Masses 1, 2, 4 and 5 with charges 3, 3, 1 and 3 in a 3D trap, at coupling 0.2

In the 3D continuum (ħ = 1), with no exchange symmetry imposed,
H = p₁²/2 + p₂²/4 + p₃²/8 + p₄²/10 + 3r₁²/2 + 3r₂²/2 + r₃²/2 + 3r₄²/2 + 1.8/r₁₂ + 0.6/r₁₃ + 1.8/r₁₄ + 0.6/r₂₃ + 1.8/r₂₄ + 0.6/r₃₄.
Bound the lowest energy E.

Final and intermediate bounds are rounded outwards (lower ones down, upper ones up), with their coefficients rounded in the safe direction. Gaps come from the printed bounds.

1. No repulsion. Dropping the positive repulsion leaves independent oscillators, so E ≥ (3/2)(√3 + √6/2 + 1/2 + √15/5) ≥ 6.347.

2. Tangents. By convexity in r², g/r ≥ 3g/(2d) − gr²/(2d³):
d = 1.5: 1.8/r₁₂ ≥ 1.8 − 0.534r₁₂²/2
d = 1.6: 0.6/r₁₃ ≥ 0.5625 − 0.147r₁₃²/2
d = 1.4: 1.8/r₁₄ ≥ 1.9285 − 0.656r₁₄²/2
d = 1.5: 0.6/r₂₃ ≥ 0.6 − 0.178r₂₃²/2
d = 1.4: 1.8/r₂₄ ≥ 1.9285 − 0.656r₂₄²/2
d = 1.4: 0.6/r₃₄ ≥ 0.6428 − 0.219r₃₄²/2
The potential is then at least 7.4623 + Σ Kᵢⱼrᵢ·rⱼ/2, with K = [1.663, 0.534, 0.147, 0.656; 0.534, 1.632, 0.178, 0.656; 0.147, 0.178, 0.456, 0.219; 0.656, 0.656, 0.219, 1.469].

3. A sum of squares. For symmetric B and the mass matrix M, Σ ‖(∇ⱼ + (Br)ⱼ)ψ‖²/(2mⱼ) ≥ 0 says that the kinetic energy plus r·BM⁻¹Br/2 is at least (3/2)Σ Bᵢᵢ/mᵢ. B = [1.26, 0.24, 0.07, 0.34; 0.24, 1.74, 0.12, 0.42; 0.07, 0.12, 1.29, 0.21; 0.34, 0.42, 0.21, 2.49] leaves
K − BM⁻¹B = [0.022255, −0.00786, 0.007545, 0.004205; −0.00786, 0.02172, 0.00046, −0.00646; 0.007545, 0.00046, 0.019055, −0.002305; 0.004205, −0.00646, −0.002305, 0.014155],
which is diagonally dominant, hence nonnegative. Dropping it, E ≥ 7.4623 + (3/2)(1.26 + 1.74/2 + 1.29/4 + 2.49/5) ≥ 11.888.

4. A Gaussian trial state. In exp(−r·Cr/20), ⟨pᵢ²⟩ = 0.15Cᵢᵢ, and each Cartesian component has the covariance 5C⁻¹. A component of rᵢⱼ has the variance σ² = 5(C⁻¹ᵢᵢ + C⁻¹ⱼⱼ − 2C⁻¹ᵢⱼ), and ⟨1/rᵢⱼ⟩ = √(2/π)/σ. Take C = [12, 3, 1, 4; 3, 16, 1, 5; 1, 1, 12, 2; 4, 5, 2, 23], whose leading minors are 12, 183, 2174, 44427, with C⁻¹ = [4049, −571, −196, −563; −571, 3065, −115, −557; −196, −115, 3773, −269; −563, −557, −269, 2174]/44427.
Kinetic energy: 0.075(12 + 16/2 + 12/4 + 23/5) = 2.07
Trap: (15/2)(3·4049 + 3·3065 + 3773 + 3·2174)/44427 ≤ 5.3409
Repulsion: √(17770.8/π)·(1.8/√8256 + 0.6/√8214 + 1.8/√7349 + 0.6/√7068 + 1.8/√6353 + 0.6/√6485) ≤ 6.3627
So E ≤ 2.07 + 5.3409 + 6.3627 ≤ 13.774.

Result: 11.888 ≤ E ≤ 13.774. The gap is 25.4% of the trial energy's rise above step 1, 7.427.

Second case. With no exchange symmetry imposed,
H = p₁²/2 + p₂²/4 + p₃²/8 + p₄²/10 + 3r₁²/2 + 3r₂²/2 + r₃²/2 + 3r₄²/2 + 4.5/r₁₂ + 1.5/r₁₃ + 4.5/r₁₄ + 1.5/r₂₃ + 4.5/r₂₄ + 1.5/r₃₄.

1. No repulsion. Dropping the positive repulsion leaves independent oscillators, so E ≥ (3/2)(√3 + √6/2 + 1/2 + √15/5) ≥ 6.34.

2. Tangents. By convexity in r², g/r ≥ 3g/(2d) − gr²/(2d³):
d = 1.9: 4.5/r₁₂ ≥ 3.552 − 0.657r₁₂²/2
d = 2: 1.5/r₁₃ ≥ 1.125 − 0.188r₁₃²/2
d = 1.8: 4.5/r₁₄ ≥ 3.75 − 0.772r₁₄²/2
d = 2: 1.5/r₂₃ ≥ 1.125 − 0.188r₂₃²/2
d = 1.7: 4.5/r₂₄ ≥ 3.970 − 0.916r₂₄²/2
d = 1.8: 1.5/r₃₄ ≥ 1.25 − 0.258r₃₄²/2
The potential is then at least 14.772 + Σ Kᵢⱼrᵢ·rⱼ/2, with K = [1.383, 0.657, 0.188, 0.772; 0.657, 1.239, 0.188, 0.916; 0.188, 0.188, 0.366, 0.258; 0.772, 0.916, 0.258, 1.054].

3. A sum of squares. B = [1.13, 0.32, 0.1, 0.44; 0.32, 1.42, 0.12, 0.73; 0.1, 0.12, 1.13, 0.28; 0.44, 0.73, 0.28, 1.67] leaves
K − BM⁻¹B = [0.01368, 0.00096, 0.00291, 0.00404; 0.00096, 0.01822, −0.00398, 0.00468; 0.00291, −0.00398, 0.013895, −0.00242; 0.00404, 0.00468, −0.00242, 0.01657],
which is diagonally dominant, hence nonnegative. Dropping it, E ≥ 14.772 + (3/2)(1.13 + 1.42/2 + 1.13/4 + 1.67/5) ≥ 18.45.

4. A Gaussian trial state. Take C = [10, 4, 1, 5; 4, 13, 2, 7; 1, 2, 8, 3; 5, 7, 3, 17], whose leading minors are 10, 114, 875, 10400, with C⁻¹ = [1275, −245, 5, −275; −245, 1083, −107, −355; 5, −107, 1403, −205; −275, −355, −205, 875]/10400.
Kinetic energy: 0.075(10 + 13/2 + 8/4 + 17/5) ≤ 1.643
Trap: (15/2)(3·1275 + 3·1083 + 1403 + 3·875)/10400 ≤ 8.007
Repulsion: √(4160/π)·(4.5/√2848 + 1.5/√2668 + 4.5/√2700 + 1.5/√2700 + 4.5/√2668 + 1.5/√2688) ≤ 12.551
So E ≤ 1.643 + 8.007 + 12.551 ≤ 22.21.

Result: 18.45 ≤ E ≤ 22.21. The gap is 23.7% of the trial energy's rise above step 1, 15.87.

Third case. With no exchange symmetry imposed,
H = p₁²/2 + p₂²/4 + p₃²/8 + p₄²/10 + 3r₁²/2 + 3r₂²/2 + r₃²/2 + 3r₄²/2 + 9/r₁₂ + 3/r₁₃ + 9/r₁₄ + 3/r₂₃ + 9/r₂₄ + 3/r₃₄.

1. No repulsion. As in the last case.

2. Tangents. By convexity in r², g/r ≥ 3g/(2d) − gr²/(2d³):
d = 2.2: 9/r₁₂ ≥ 6.136 − 0.846r₁₂²/2
d = 2.2: 3/r₁₃ ≥ 2.045 − 0.282r₁₃²/2
d = 2.2: 9/r₁₄ ≥ 6.136 − 0.846r₁₄²/2
d = 2.2: 3/r₂₃ ≥ 2.045 − 0.282r₂₃²/2
d = 2.2: 9/r₂₄ ≥ 6.136 − 0.846r₂₄²/2
d = 2.2: 3/r₃₄ ≥ 2.045 − 0.282r₃₄²/2
The potential is then at least 24.543 + Σ Kᵢⱼrᵢ·rⱼ/2, with K = [1.026, 0.846, 0.282, 0.846; 0.846, 1.026, 0.282, 0.846; 0.282, 0.282, 0.154, 0.282; 0.846, 0.846, 0.282, 1.026].

3. A sum of squares. B = [0.9, 0.52, 0.19, 0.55; 0.52, 1.15, 0.22, 0.61; 0.19, 0.22, 0.53, 0.24; 0.55, 0.61, 0.24, 1.59] leaves
K − BM⁻¹B = [0.011275, 0.00145, 0.002225, 0.0061; 0.00145, 0.00783, −0.00173, 0.00207; 0.002225, −0.00173, 0.011955, 0.00228; 0.0061, 0.00207, 0.00228, 0.01743],
which is diagonally dominant, hence nonnegative. Dropping it, E ≥ 24.543 + (3/2)(0.9 + 1.15/2 + 0.53/4 + 1.59/5) ≥ 27.43.

4. A Gaussian trial state. Take C = [9, 5, 2, 6; 5, 11, 2, 7; 2, 2, 5, 3; 6, 7, 3, 13], whose leading minors are 9, 74, 330, 2311, with C⁻¹ = [403, −96, −49, −123; −96, 344, −17, −137; −49, −17, 545, −94; −123, −137, −94, 330]/2311.
Kinetic energy: 0.075(9 + 11/2 + 5/4 + 13/5) ≤ 1.377
Trap: (15/2)(3·403 + 3·344 + 545 + 3·330)/2311 ≤ 12.255
Repulsion: √(924.4/π)·(9/√939 + 3/√1046 + 9/√979 + 3/√923 + 9/√948 + 3/√1063) ≤ 19.850
So E ≤ 1.377 + 12.255 + 19.850 ≤ 33.49.

Result: 27.43 ≤ E ≤ 33.49. The gap is 22.3% of the trial energy's rise above step 1, 27.15.